The second electron miniband of a CdTe/CdMgTe superlattice with ten layers in 21.8 nm

At zero in-plane momentum, an electron's envelope u(z) has H = −(d/dz) p (d/dz) + V, with p = (38.1/m) meV nm² for a relative mass m. These model layers repeat without end:

layer | material | d (nm) | V (meV) | m
1 | Cd0.7Mg0.3Te | 2 | 360 | 0.12
2 | CdTe | 3 | 0 | 0.1
3 | Cd0.7Mg0.3Te | 2 | 360 | 0.12
4 | Cd0.9Mg0.1Te | 3.5 | 120 | 0.11
5 | Cd0.7Mg0.3Te | 0.8 | 360 | 0.12
6 | CdTe | 2 | 0 | 0.1
7 | Cd0.7Mg0.3Te | 0.5 | 360 | 0.12
8 | Cd0.9Mg0.1Te | 3 | 120 | 0.11
9 | Cd0.7Mg0.3Te | 1.5 | 360 | 0.12
10 | CdTe | 3.5 | 0 | 0.1

Enclose miniband 2 for all Bloch vectors, in meV.

All bounds are rounded outwards (lower ones down, upper ones up). Widths, gaps and percentages come from the printed bounds.

A free (Neumann) cut lets u jump, so it can only lower the levels. A hard (Dirichlet) one forces u = 0, and can only raise them. Neither leaves any dependence on the Bloch vector. Cutting all ten interfaces leaves boxes with levels V + p(jπ/d)², from j = 0 if free and j = 1 if hard. Here p ≈ 317.5, 381.0, 317.5, 346.36, 317.5, 381.0, 317.5, 346.36, 317.5, 381.0 and pπ²/d² ≈ 783.4, 417.8, 783.4, 279.1, 4896, 940.1, 12534, 379.8, 1393, 307.0. Rounded outwards, the free levels start 0, 0, 0 and the hard ones 307, 400, 418.

Cutting through the middles of layers 1, 3, 5, 7 and 9 leaves five wells.

between layers | lowest free levels ≥ | lowest hard levels ≤
1 and 3 | 105.7 | 165.1, 657.6
3 and 5 | 172.3 | 268.3
5 and 7 | 80.6, 697.0 | 501.2
7 and 9 | 168.9 | 335.1
9 and 1 | 85.1, 332.8 | 142.9, 572.5

Sorted, these put miniband 2 in [85.1, 165.1] and miniband 3 above 105.7, which doesn't separate them.

Each level is certified by a count. A layer's solution with end values u and w gives ⟨H − E⟩ = a(u² + w²) − 2buw, where q = √(|E − V|/p), a = pq cot qd and b = pq/sin qd (hyperbolic if E < V). Adding these forms gives an exact Schur complement, a cyclic matrix in which neighbouring interfaces couple by −b (the last by +b if u is antiperiodic). So the levels below E number Σ ⌊qd/π⌋, over layers with E > V, plus that matrix's negative pivots (Wittrick–Williams).

By Floquet theory the bottom of miniband 2 is the second antiperiodic level. At E = 131.2, with p and q unrounded in the later columns:

layer | E − V | q | qd | a | b
1 | −228.8 | 0.8489 | 1.698 | 288.22 | 102.12
2 | 131.2 | 0.5868 | 1.760 | −42.92 | 227.66
3 | −228.8 | 0.8489 | 1.698 | 288.22 | 102.12
4 | 11.2 | 0.1798 | 0.629 | 85.54 | 105.81
5 | −228.8 | 0.8489 | 0.679 | 456.09 | 367.93
6 | 131.2 | 0.5868 | 1.174 | 93.78 | 242.45
7 | −228.8 | 0.8489 | 0.424 | 672.68 | 616.33
8 | 11.2 | 0.1798 | 0.539 | 104.03 | 121.25
9 | −228.8 | 0.8489 | 1.273 | 315.34 | 163.70
10 | 131.2 | 0.5868 | 2.054 | −117.27 | 252.47

From the interface before layer 1, the diagonal is 170.95, 245.30, 245.30, 373.76, 541.63, 549.87, 766.46, 776.71, 419.37, 198.07 and the corner entry 252.47. These rounded entries have pivots 171, 184, −35.9, 664, 525, 292, 565, 104, 279, 5.1, of the same signs as the exact ones, so the count is 0 + 1 = 1 and the bottom is above 131.2.

The top of miniband 2 is the second periodic level. At E = 134.9:

layer | E − V | q | qd | a | b
1 | −225.1 | 0.8420 | 1.684 | 286.42 | 102.79
2 | 134.9 | 0.5950 | 1.785 | −49.34 | 232.02
3 | −225.1 | 0.8420 | 1.684 | 286.42 | 102.79
4 | 14.9 | 0.2074 | 0.726 | 80.93 | 108.22
5 | −225.1 | 0.8420 | 0.674 | 455.16 | 368.38
6 | 134.9 | 0.5950 | 1.190 | 90.74 | 244.19
7 | −225.1 | 0.8420 | 0.421 | 672.08 | 616.62
8 | 14.9 | 0.2074 | 0.622 | 100.16 | 123.26
9 | −225.1 | 0.8420 | 1.263 | 313.82 | 164.35
10 | 134.9 | 0.5950 | 2.083 | −127.36 | 260.03

From the interface before layer 1, the diagonal is 159.06, 237.08, 237.08, 367.35, 536.09, 545.90, 762.82, 772.24, 413.98, 186.46 and the corner entry −260.03. These rounded entries have pivots 159, 171, −78.4, 502, 513, 281, 551, 81.9, 229, −1.2, of the same signs as the exact ones, so the count is 0 + 2 = 2 and the top is below 134.9.

Bisecting on the same count gives the levels for each choice of cut:

cut at | bottom ≥ | top ≤ | excess over the last row's width | time
every interface | 0 | 400 | 1.1×10⁴% | –
every barrier | 85.1 | 165.1 | 2135% | 0.5 s
middle of layer 1 only | 116.0 | 139.0 | 542% | 0.2 s on average
middle of layer 2 only | 126.5 | 141.2 | 311% | –
middle of layer 3 only | 124.4 | 141.1 | 366% | –
middle of layer 4 only | 130.61 | 135.45 | 35% | –
middle of layer 5 only | 118.5 | 135.0 | 361% | –
middle of layer 6 only | 130.74 | 134.87 | 15% | –
middle of layer 7 only | 112.7 | 134.9 | 520% | –
middle of layer 8 only | 126.46 | 135.03 | 139% | –
middle of layer 9 only | 131.03 | 139.80 | 145% | –
middle of layer 10 only | 105.1 | 140.8 | 897% | –
no cut | 131.29 | 134.87 | – | 0.1 s

The free cut in layer 7 loses about 19 at the bottom. Adding γu² just after it and subtracting γu² just before it changes nothing in the uncut crystal, but makes the bound 125.77 at γ = −45, 131.29 at γ = −90 and 106.97 at γ = −180 meV nm. These γ are chosen from the uncut crystal's edge state, as about half, once and twice its p(du/dz)/u ≈ −90.2 there.

With no cut, the bottom is also at most 131.30 and the top at least 134.86, so the width lies in [3.56, 3.58]. Miniband 1 ends in [103.00, 103.01], so the gap below lies in [28.28, 28.30]. Miniband 3 starts in [141.24, 141.25], so the gap above lies in [6.37, 6.39].